Inner projections for Hooke's atom

Two electrons in ℝ³ have H = ½(p₁² + p₂² + r₁² + r₂²) + V in oscillator units, with V = 0.5/r at distance r. In atomic units that is ω = 4. E is the second level with relative angular momentum 2 (a singlet) and an unexcited centre of mass.

Bounds are rounded outwards (lower ones down, upper ones up). Gaps come from the printed numbers.

Write the state as f(r) times the free r² exp(−r²/4). On f, H = 5 + K + V, and means ⟨…⟩ have the weight r⁶ exp(−r²/2). Here Krᵏ = k rᵏ − k(k + 5) rᵏ⁻², so Kr = −6/r + r and Kr² = −14 + 2r². Its levels are 0, 2, 4, 6, … ⟨Krᵏ⟩ = 0 and ⟨r⟩ = μ = (16/5)√(2/π) ≈ 2.553231 give ⟨r⁻¹⟩ = (1/6)μ, ⟨r²⟩ = 7, ⟨r³⟩ = 8μ, ⟨r⁴⟩ = 63 and ⟨r⁵⟩ = 80μ.

Schwarz's inequality gives V ≥ |g⟩⟨g|/⟨g²/V⟩ for any g. Choosing g = (K − ε)f makes this weaker repulsion solvable: it lifts as many of K's levels above ε as the quadratic form G = ⟨fg⟩ + ⟨g²/V⟩ has negative directions. Try f = 1 − (1/7)r², with Kf = 2 − (2/7)r² and 1/V = r/0.5:
⟨f²⟩ = ⟨1 − (2/7)r² + (1/49)r⁴⟩ = 1 − 2 + 9/7 = 2/7
⟨rf²⟩ = ⟨r − (2/7)r³ + (1/49)r⁵⟩ = μ − (16/7)μ + (80/49)μ = (17/49)μ.
So G ≈ 1.7716(ε − 2)² − 0.28571(ε − 2), negative from 2.000 to 2.161. Hence E − 5 ≥ 2.161.

At ε = 2.194, one of two levels must be lifted:
f = 1 + 0.167r − 0.201r²
g = −1.002/r + 0.62 − 0.199398r + 0.038994r²
⟨fg⟩ ≈ ⟨−1.002/r + 0.452666 + 0.105544r − 0.11892547r² + 0.046590996r³ − 0.007837794r⁴⟩ ≈ −0.078844
⟨g²/V⟩ ≈ ⟨2.008008/r − 2.48496 + 1.5679872r − 0.65079499r² + 0.17622424r³ − 0.031101302r⁴ + 0.0030410641r⁵⟩ ≈ 0.078703.
G ≈ −0.000141 < 0, so E − 5 ≥ 2.194. Bazley's projection on 2, 3, 4, 8 and 16 of K's eigenfunctions gives 2.172, 2.1885, 2.1927, 2.19577 and 2.196228.

Building f from the first n of 1, r, r², …, with Rayleigh–Ritz in the same, encloses E − 5. Gaps are relative to V's shift of this level, about 0.196.
n | lower | upper | gap | time
3 | 2.1945 | 2.1964 | 0.97% | 10 ms
4 | 2.196283 | 2.196303 | 0.010% | 10 ms
6 | 2.196301792 | 2.196301809 | 8.7×10⁻⁶% | 20 ms
So 7.196301792 ≤ E ≤ 7.196301809.